A sum of squares for the XY model on a triangle

Each site has a spin ½ with Pauli matrices X, Y, Z, and a string is a product of these. Enclose the lowest eigenvalue E₀ of
  (a) H = X₁X₂ + X₁X₃ + X₂X₃ + Y₁Y₂ + Y₁Y₃ + Y₂Y₃
  (b) H = 3X₁X₂ + 2X₁X₃ + 2X₂X₃ + 4Y₁Y₂ + 2Y₁Y₃ + 2Y₂Y₃
  (c) H = X₁X₂ + X₁X₃ + X₂X₃ + 4Y₁Y₂ + Y₁Y₃ + Y₂Y₃

(a) Giving each term its own lowest eigenvalue, E₀ ≥ −6. The aim is to write the energy as a constant plus squares A†A, whose means cannot be negative. H is unchanged by the site permutations (1 2 3) and (1 2). Average the ground state over the group that these generate, and write ≃ between operators that then have equal means. Then H ≃ 3X₁X₂ + 3Y₁Y₂. In A†A, two strings with real coefficients leave a cross term only if they commute, and a relative factor i reverses that. Take
  A₁ = Y₂Y₃ − iX₁Y₂Z₃ − iX₁Z₂Y₃ − Z₂Z₃
    A₁†A₁ = 4 + 4X₁X₃ + 4X₁X₂ + 4X₂X₃ ≃ 4 + 12X₁X₂
  A₂ = X₁X₃ + iZ₁Y₂X₃ + iX₁Y₂Z₃ − Z₁Z₃
    A₂†A₂ = 4 + 4Y₁Y₂ + 4Y₂Y₃ + 4Y₁Y₃ ≃ 4 + 12Y₁Y₂
Let W = A₁†A₁ + A₂†A₂, and compare it with the energy term by term:
operator | coefficient in W | in 4H
X₁X₂ | 12 | 12
Y₁Y₂ | 12 | 12
1 | 4 + 4 = 8 | 0
So 4H ≃ W − 8. As ⟨W⟩ ≥ 0, E₀ ≥ −2.

For an upper bound, take the state (unnormalized, with Z = 1 on ↑):
  |↑↓↓⟩ − |↓↓↑⟩ on sites 1, 2 and 3, with ⟨X₁X₂⟩ = ⟨Y₁Y₂⟩ = ⟨X₂X₃⟩ = ⟨Y₂Y₃⟩ = 0, ⟨X₁X₃⟩ = ⟨Y₁Y₃⟩ = −1
This gives ⟨H⟩ = −1 − 1 = −2. The bounds meet, so E₀ = −2.

(b) Term by term, E₀ ≥ −15. H is unchanged by the site permutation (1 2). Average the ground state over the group that this generates, and write ≃ between operators that then have equal means. Then H ≃ 3X₁X₂ + 4X₁X₃ + 4Y₁Y₂ + 4Y₁Y₃. Take
  A₁ = Y₂Y₃ − iX₁Y₂Z₃ − iX₁Z₂Y₃ − Z₂Z₃
    A₁†A₁ = 4 + 4X₁X₃ + 4X₁X₂ + 4X₂X₃ ≃ 4 + 8X₁X₃ + 4X₁X₂
  A₂ = X₁X₃ + iZ₁Y₂X₃ + iX₁Y₂Z₃ − Z₁Z₃
    A₂†A₂ = 4 + 4Y₁Y₂ + 4Y₂Y₃ + 4Y₁Y₃ ≃ 4 + 4Y₁Y₂ + 8Y₁Y₃
Let W = A₁†A₁ + A₂†A₂:
operator | in W | in 2H
X₁X₂ | 4 | 6
X₁X₃ | 8 | 8
Y₁Y₂ | 4 | 8
Y₁Y₃ | 8 | 8
1 | 4 + 4 = 8 | 0
So 2H ≃ W − 8 + 2X₁X₂ + 4Y₁Y₂. As ⟨W⟩ ≥ 0 and no string's mean exceeds 1 in size, E₀ ≥ (−8 − 2 − 4)/2 = −7.

For an upper bound, take the state:
  |↑↓↓⟩ − |↓↑↓⟩ on sites 1, 2 and 3, with ⟨X₁X₂⟩ = ⟨Y₁Y₂⟩ = −1, ⟨X₁X₃⟩ = ⟨Y₁Y₃⟩ = ⟨X₂X₃⟩ = ⟨Y₂Y₃⟩ = 0
This gives ⟨H⟩ = 3·(−1) + 4·(−1) = −7. The bounds meet, so E₀ = −7.

(c) Term by term, E₀ ≥ −9. Average as before. Then H ≃ X₁X₂ + 2X₁X₃ + 4Y₁Y₂ + 2Y₁Y₃. Take
  A₁ = 1 + X₁X₂ − 2X₂X₃ + 4Y₁Y₃ − 2iY₁Z₂X₃ − 8iY₁X₂Z₃ − 4iZ₁X₂Y₃ + 7Z₂Z₃
    A₁†A₁ = 155 + 34X₁X₂ + 60X₂X₃ + 60Y₁Y₃ − 2Z₂Z₃ + 60X₁X₃ + 120Y₁Y₂ + 60Y₂Y₃ ≃ 155 + 34X₁X₂ + 120X₁X₃ + 120Y₁Y₃ − 2Z₁Z₃ + 120Y₁Y₂
Let W = A₁†A₁:
operator | in W | in 60H
X₁X₂ | 34 | 60
X₁X₃ | 120 | 120
Y₁Y₂ | 120 | 240
Y₁Y₃ | 120 | 120
Z₁Z₃ | −2 | 0
1 | 155 | 0
So 60H ≃ W − 155 + 26X₁X₂ + 120Y₁Y₂ + 2Z₁Z₃. Thus E₀ ≥ (−155 − 26 − 120 − 2)/60 = −5.05.

For an upper bound, take the state:
  |↑↓↓⟩ − |↓↑↓⟩ on sites 1, 2 and 3, with ⟨X₁X₂⟩ = ⟨Y₁Y₂⟩ = −1, ⟨X₁X₃⟩ = ⟨Y₁Y₃⟩ = ⟨X₂X₃⟩ = ⟨Y₂Y₃⟩ = 0
This gives ⟨H⟩ = −1 + 4·(−1) = −5.

Hence −5.05 ≤ E₀ ≤ −5, a gap of 1.0% of the trial energy's depth below the spectrum's mean (at 0). Numerically (uncertified) E₀ ≈ −5.0000, so the lower bound has all of the slack.